Certifying the spin gap of a C₁₄H₁₄ hydrocarbon with one hexagon in the Hubbard model

The molecule is C₁₄H₁₄, with the SMILES C=CC(=C)C=Cc1ccc(C=C)cc1. Its 14 carbons, numbered in that order, have one π orbital each, and the 14 bonds are 1–2–3–4, 5–6–…–12, 13–14, 3–5, 7–14 and 10–13. The Hamiltonian is H = −t Σ hᵢⱼ + U Σ nᵢ↑nᵢ↓, where hᵢⱼ = Σσ (c†ᵢσ cⱼσ + h.c.) hops along a bond. Here t = 1 and U = 1.5, so energies are in units of t.

For 14 π electrons in this finite lattice model, E(M) is the lowest energy with Sᶻ = M, that is, with total spin at least M. Is the ground state a singlet, and by what margin?

Bounds are rounded outwards (lower ones down, upper ones up). Gaps and percentages come from the rounded numbers.

The Hückel levels are ±2.233, ±1.947, ±1.596, ±1 (twice), ±0.718 and ±0.402, so 14 free electrons close a shell below a gap of 0.804. Atom by atom, the frontier orbitals are (0.26, 0.10, −0.21, −0.53, 0.35, 0.35, −0.20, −0.22, 0.12, 0.26, −0.13, −0.32, 0.12, −0.22) at −0.402 and (0.26, −0.10, −0.21, 0.53, −0.35, 0.35, 0.20, −0.22, −0.12, 0.26, 0.13, −0.32, −0.12, −0.22) at 0.402. Atoms 1, 3, 6, 8, 10, 12 and 14 form one sublattice, against seven in the other, so Lieb's theorem gives S = 0, but not the size of the gap.

Free electrons have −17.79 at M = 0 and −16.99 at M = 1. With the interaction, matrix-product states of bond dimension 200 give E(0) ≤ −13.179 and E(1) ≤ −12.553.

The trial states suggest Δ = E(1) − E(0) ≈ 0.626, but a positive lower bound on Δ needs a lower bound on E(1) above −13.179. We minimize ⟨H⟩ over moments for which ⟨A†B⟩ is a positive semidefinite matrix, and verify the dual solution in interval arithmetic. The sector enters as ⟨A†Z⟩ = 0 for Z = Σnᵢ − 14 and, for M = 1, the total Sᶻ − 1. Moments are averaged over particle–hole conjugation and the symmetry (8↔14, 9↔13). Rung 0 draws A and B from 1, cᵢσ, nᵢ, nᵢ↑nᵢ↓, cᵢ↑cᵢ↓ and the spins Sᵢ, and each later rung adds a family, all together with adjoints, spin-rotated images and i ↔ j.

rung | added | moments | seconds | E(0) ≥ | E(1) ≥ | Δ ≥ | Δ ≤
0 | – | 325 and 574 | 0.5 | −17.791 | −16.988 | −3.809 | 5.238
1 | nᵢ↓cᵢ↑ on the 14 atoms | 424 and 779 | 0.9 | −13.514 | −13.034 | 0.145 | 0.961
2 | Sᶻᵢcⱼ↑ + S⁻ᵢcⱼ↓ on the 14 bonds | 764 and 1497 | 3.5 | −13.324 | −12.777 | 0.402 | 0.771
3 | Sᶻᵢcₖ↑ + S⁻ᵢcₖ↓ on the 17 pairs i, k two bonds apart | 1423 and 2860 | 19 | −13.263 | −12.725 | 0.454 | 0.710
4 | c†ⱼ↓cᵢ↑cᵢ↓ on the 14 bonds | 2164 and 4402 | 48 | −13.258 | −12.705 | 0.474 | 0.705

Rung 1 is the first to prove Δ > 0, and the last bracket is 37% as wide as the expected gap. So the ground state is a singlet, and these bounds put every other spin at least 0.474 higher. The differences of each rung's two lower bounds, 0.480, 0.547, 0.538 and 0.553 from rung 1 on, are only estimates. At rung 2, a rotation-invariant mixture with only ⟨S²⟩ ≥ 2 has 764 moments and gives E(1) ≥ −13.324, a loss of 0.547.

Some uncertified moments at rung 4, beside the symmetry-averaged trial states', are:

moment | M = 0, optimum | M = 0, trial | M = 1, optimum | M = 1, trial
⟨Sᶻ₁⟩ | 0.000 | 0.000 | 0.098 | 0.095
⟨Sᶻ₂⟩ | 0.000 | 0.000 | 0.012 | 0.0001
⟨Sᶻ₃⟩ | 0.000 | 0.000 | 0.037 | 0.043
⟨Sᶻ₄⟩ | 0.000 | 0.000 | 0.320 | 0.363
⟨Sᶻ₅⟩ | 0.000 | 0.000 | 0.097 | 0.097
⟨Sᶻ₆⟩ | 0.000 | 0.000 | 0.125 | 0.163
⟨Sᶻ₇⟩ | 0.000 | 0.000 | 0.026 | 0.007
⟨Sᶻ₈⟩ | 0.000 | 0.000 | 0.050 | 0.058
⟨h₁₂⟩ | 1.711 | 1.721 | 1.540 | 1.582
⟨h₂₃⟩ | 0.800 | 0.785 | 0.949 | 0.923
⟨h₃₄⟩ | 1.493 | 1.528 | 0.997 | 0.915
⟨h₃₅⟩ | 0.876 | 0.846 | 1.142 | 1.224
⟨h₅₆⟩ | 1.527 | 1.559 | 1.137 | 1.053
⟨h₆₇⟩ | 0.879 | 0.845 | 1.078 | 1.099
⟨h₇₈⟩ | 1.141 | 1.160 | 1.021 | 1.025
⟨h₈₉⟩ | 1.350 | 1.348 | 1.400 | 1.414

For other values of U the first rungs give these lower bounds on Δ.

U | E(0) ≤ | E(1) ≤ | difference | rung 1 | rung 2
1 | −14.574 | −13.894 | 0.680 | 0.407 | 0.548
2 | −11.920 | −11.345 | 0.575 | −0.110 | 0.258
4 | −8.154 | −7.759 | 0.395 | −0.830 | −0.206
8 | −4.625 | −4.422 | 0.203 | −1.047 | −0.420
16 | −2.404 | −2.303 | 0.101 | −0.716 | −0.292